30 strictly correlated electrons in an exponential dot with a Gaussian core

In the continuous plane, 30 electrons have a density ρ that is the sum of a part ∝ exp(−r²), holding 2, and a part ∝ exp(−r), holding 28. Pairs at distance d repel with w = 1/√(d² + 0.25). V is the least mean repulsion of any plan, a joint distribution of the 30 positions with density ρ.

Bounds on V are rounded outwards (lower ones down, upper ones up), and percentages come from the printed numbers.

A first bound uses only ∫r²ρ = 2·1 + 28·6 = 170. As Σ_{i<j} d² = 30Σ|r_i|² − |Σr_i|², the mean d² of the 435 pairs is at most (2/29)·170 ≈ 11.7, and since w is falling and convex in d², V is at least 435 times w at that d²: V ≥ 125.

Upper bounds. The mean number N(r) within r is 1, 2, … at r = 0.271, 0.398, 0.503, 0.598, 0.688, 0.774, 0.859, 0.944, 1.03, 1.11, 1.20, 1.29, 1.39, 1.48, 1.58, 1.69, 1.80, 1.92, 2.05, 2.19, 2.34, 2.51, 2.69, 2.90, 3.14, 3.44, 3.80, 4.31, 5.15. Cut ρ into 3000 thin annuli of equal weight, deal them into 100 equally likely configurations, optimize each one's angles and rotate it at random. Placing electrons at N(r) = t, 1 + t, 2 + t, … for 0 < t < 1 gives V ≤ 202.145, the zigzag t, 2 − t, 2 + t, 4 − t, 4 + t, … gives 202.095, and annealing the deal gives 201.995 (28 s).

Lower bounds. Suppose w ≥ g = u(r) + u(r′) + Σ_{l≤L} K_l(r, r′) cos lθ at all radii and mutual angles θ, where each kernel K_l is positive semidefinite. Summed over all pairs and self-pairs, its term is a sum of squared multipole moments, which average at least those of ρ (zero for l > 0). So V ≥ 29∫ρu + ½∬ρρK₀ − ½Σ∫ρK_l(r, r). A semidefinite program finds g in 22 radial splines, and interval arithmetic checks it everywhere, lowering it slightly where needed. Gaps to the best plan are relative to its repulsion:
L | unknowns | V ≥ | gap | time | g at r = r′ = 1.6
0 | 253 | 144.520 | 28% | 4 s | 0.309
1 | 506 | 180.913 | 10% | 8 s | 0.431 + 0.181 cos θ
2 | 759 | 193.340 | 4.3% | 11 s | 0.498 + 0.277 cos θ + 0.088 cos 2θ
3 | 1012 | 198.324 | 1.8% | 14 s | 0.541 + 0.343 cos θ + 0.141 cos 2θ + 0.050 cos 3θ
4 | 1265 | 200.425 | 0.78% | 19 s | 0.565 + 0.376 cos θ + 0.168 cos 2θ + 0.072 cos 3θ + 0.024 cos 4θ
6 | 1771 | 201.736 | 0.13% | 34 s | 0.593 + 0.422 cos θ + 0.206 cos 2θ + 0.103 cos 3θ + 0.050 cos 4θ + 0.021 cos 5θ + 0.006 cos 6θ
8 | 2277 | 201.909 | 0.043% | 65 s | 0.604 + 0.439 cos θ + 0.221 cos 2θ + 0.117 cos 3θ + 0.060 cos 4θ + 0.030 cos 5θ + 0.013 cos 6θ + 0.005 cos 7θ + 0.001 cos 8θ
12 | 3289 | 201.913 | 0.041% | 110 s | 0.605 + 0.441 cos θ + 0.223 cos 2θ + 0.118 cos 3θ + 0.062 cos 4θ + 0.031 cos 5θ + 0.014 cos 6θ + 0.005 cos 7θ + 0.002 cos 8θ
Terms of g under 0.0005 in size are left out.

So 201.913 ≤ V ≤ 201.995. What follows is uncertified.

The bound's derivative approximates the Kantorovich potential v = δV/δρ; a trap −v would balance the repulsion. The last three columns are averages over the best plan, for an electron at r and for the count within r:
r | N(r) | ρ | v − v(7) | outward force | distance to nearest neighbour | count's variance
0.12 | 0.21 | 4.6 | 16.4 | 0.95 | 0.48 | 0.2
0.21 | 0.62 | 4.2 | 16.3 | 1.7 | 0.50 | 0.2
0.58 | 3.80 | 2.9 | 15.2 | 3.9 | 0.56 | 0.5
0.86 | 7.01 | 2.2 | 14.0 | 4.7 | 0.62 | 0.4
1.1 | 9.83 | 1.7 | 12.9 | 4.9 | 0.69 | 0.6
1.4 | 13.15 | 1.2 | 11.4 | 4.9 | 0.81 | 0.8
1.8 | 16.96 | 0.76 | 9.50 | 4.4 | 0.91 | 0.7
2.2 | 20.06 | 0.50 | 7.85 | 3.8 | 1.1 | 0.6
2.7 | 23.04 | 0.30 | 6.13 | 3.1 | 1.3 | 0.9
3.5 | 26.20 | 0.13 | 4.05 | 2.2 | 1.8 | 0.6
5.8 | 29.42 | 0.013 | 0.865 | 0.87 | 3.4 | 0.2
7 | 29.80 | 0.0041 | 0 | 0.59 | 4.5 | 0.2

How closely the rounded series for g follow w at r = r′ = 1.6 (rounded and not yet lowered, they can slightly exceed it):
θ | w | L = 1 | L = 2 | L = 4 | L = 12
15° | 1.535 | 0.606 | 0.842 | 1.137 | 1.344
30° | 1.034 | 0.588 | 0.782 | 0.963 | 1.021
45° | 0.756 | 0.559 | 0.694 | 0.756 | 0.755
60° | 0.597 | 0.522 | 0.593 | 0.585 | 0.596
75° | 0.497 | 0.478 | 0.493 | 0.478 | 0.498
90° | 0.432 | 0.431 | 0.410 | 0.421 | 0.432
105° | 0.386 | 0.384 | 0.350 | 0.385 | 0.386
120° | 0.355 | 0.341 | 0.316 | 0.353 | 0.355
150° | 0.319 | 0.274 | 0.302 | 0.311 | 0.320
180° | 0.309 | 0.250 | 0.309 | 0.309 | 0.311

Each program's dual is a relaxed pair distribution. In any plan 30 + 2⟨Σ_{i<j} cos lθ⟩ is a mean square, but these distributions need to keep it nonnegative only for l ≤ L:
l | L = 1 | L = 2 | L = 4 | L = 12 | plan
1 | 0.4 | 0.2 | 0.2 | 0.3 | 0.3
2 | −826 | 1.6 | 0.8 | 1.0 | 0.4
3 | 116 | −800 | 1.6 | 1.4 | 1.8
4 | 857 | 139 | 8 | 8 | 4
5 | −109 | 85 | −648 | 1.7 | 2.1
6 | −752 | 790 | 175 | 17 | 13